Certified bond orders and charges of a 10-site piece of the triangular lattice in the attractive Hubbard model

The sites, with one orbital each, lie on a triangular grid:

 1   2   3
   4   5   6   7
         8   9  10

The 17 nearest-neighbour bonds are 1–2–3, 4–5–6–7, 8–9–10, 1–4, 2–4, 2–5, 3–5, 3–6, 5–8, 6–8, 6–9, 7–9 and 7–10. The Hamiltonian is H = −t Σ hᵢⱼ + U Σ nᵢ↑nᵢ↓, where hᵢⱼ = Σσ (c†ᵢσ cⱼσ + h.c.) hops along a bond. Here t = 1 and U = −4, so energies are in units of t.

Consider the lowest state of this finite lattice model with eight electrons and total spin S = Sᶻ = 0, or the equal mixture if there are several. We bound its expectation values of 12 local operators X, such as h₁₄, n₃, n₅↑n₅↓ and S₁·S₄. A bond's order is ⟨hᵢⱼ⟩/2.

Bounds are rounded outwards (lower ones down, upper ones up, after a tiny safety margin that can shift even round values). Ratios and percentages come from the printed numbers.

The one-electron levels are −3.712, −2.553, −1.166, −0.320, 0.435, 0.644, 1.292, 1.346, 1.942 and 2.092, so eight free electrons close a shell below a gap of 0.755. Site by site, the frontier orbitals are (0.22, −0.19, −0.59, 0.26, 0.05, −0.05, −0.26, 0.59, 0.19, −0.22) at −0.320 and (0.53, −0.04, 0.09, −0.19, −0.41, 0.41, 0.19, −0.09, 0.04, −0.53) at 0.435. A Lanczos vector of spin 0 over 44,100 determinants shows that the lowest singlet has ⟨H⟩ ≤ −24.3924, against −22.9798 for the best determinant found, a correlation energy of 1.4126. So that singlet's ⟨X⟩ lies between the least and greatest values over all moments that obey its ceiling on ⟨H⟩, make ⟨A†B⟩ a positive semidefinite matrix, and have ⟨A†Z⟩ = 0 for Z = Σnᵢ − 8 and the total Sᶻ and S⁺. They are also invariant under spin rotations and the symmetry (1↔10, 2↔9, 3↔8, 4↔7, 5↔6). A and B run over 1, cᵢσ, nᵢ, nᵢ↑nᵢ↓, cᵢ↑cᵢ↓ and the spins Sᵢ and the families below, together with adjoints, spin-rotated images and i ↔ j.

level | added | moments | ⟨H⟩ ≥ | room under the ceiling | room/correlation energy | seconds for all X
1 | nᵢ↓cᵢ↑ on the 10 sites | 250 | −25.3275 | 0.9351 | 66% | 1.9
2 | c†ⱼ↓cᵢ↑cᵢ↓ on the 17 bonds | 756 | −25.1933 | 0.8009 | 57% | 13
3 | nᵢcⱼ↑ on the 17 bonds | 1589 | −24.6698 | 0.2774 | 20% | 65
4 | stationarity conditions, ⟨[H, A†B]⟩ = 0, true of any eigenstate, for A and B of the form cᵢ↑ or nᵢ↓cᵢ↑ | 1653 | −24.6651 | 0.2727 | 19% | 82

Each end of each interval on ⟨X⟩ has its own verified certificate.

X | free electrons | level 1 | level 2 | level 3 | level 4 | symmetry-averaged trial state
h₁₂ | 0.918 | [−0.01, 1.57] | [0.08, 1.50] | [0.361, 1.251] | [0.497, 1.132] | 0.809
h₁₄ | 1.443 | [0.11, 1.72] | [0.22, 1.67] | [0.628, 1.498] | [0.711, 1.426] | 1.165
h₂₃ | 0.923 | [−0.11, 1.45] | [−0.03, 1.38] | [0.295, 1.167] | [0.404, 1.039] | 0.724
h₂₄ | 1.022 | [0.09, 1.55] | [0.18, 1.50] | [0.478, 1.302] | [0.587, 1.173] | 0.949
h₄₅ | 0.499 | [−0.19, 1.32] | [−0.12, 1.25] | [0.150, 0.962] | [0.248, 0.844] | 0.484
h₁₄ − h₄₅ | 0.944 | [−0.89, 1.60] | [−0.74, 1.51] | [−0.166, 1.190] | [−0.039, 1.066] | 0.681
n₃ | 1.129 | [0.11, 1.75] | [0.18, 1.70] | [0.557, 1.592] | [0.618, 1.529] | 1.294
n₅ | 0.656 | [0.17, 1.44] | [0.21, 1.37] | [0.333, 1.036] | [0.409, 0.966] | 0.556
n₃↑n₃↓ | 0.319 | [−0.01, 0.82] | [0.02, 0.79] | [0.178, 0.705] | [0.202, 0.655] | 0.529
n₅↑n₅↓ | 0.108 | [0.00, 0.64] | [0.01, 0.60] | [0.050, 0.394] | [0.060, 0.362] | 0.141
S₁·S₄ | −0.195 | [−0.31, 0.31] | [−0.30, 0.30] | [−0.247, 0.247] | [−0.241, 0.244] | −0.083
S₄·S₅ | −0.023 | [−0.33, 0.33] | [−0.30, 0.30] | [−0.263, 0.263] | [−0.253, 0.253] | −0.022

No level proves that ⟨h₁₄⟩ > ⟨h₄₅⟩, that the interaction raises ⟨n₅↑n₅↓⟩ or that the interaction raises ⟨S₁·S₄⟩, as in the trial state. Subtracting level 4's intervals of h₁₄ and h₄₅ would give [−0.133, 1.178], 1.19 times as wide as bounding the difference itself. Stationarity narrows the intervals by 2% for S₁·S₄ up to 29% for h₂₄.

A worse trial state raises the ceiling. At level 3 the interval for h₄₅ then grows like this:

ceiling raised by | room | interval | width/√room
0 | 0.2774 | [0.150, 0.962] | 1.5
0.3 | 0.5774 | [−0.029, 1.140] | 1.5
0.8 | 1.0774 | [−0.256, 1.342] | 1.5
4 | 4.2774 | [−1.155, 1.920] | 1.5

From the first row to the third, the width goes as the room to the power 0.50, near the ½ expected if the least energy at fixed ⟨X⟩ is quadratic in ⟨X⟩.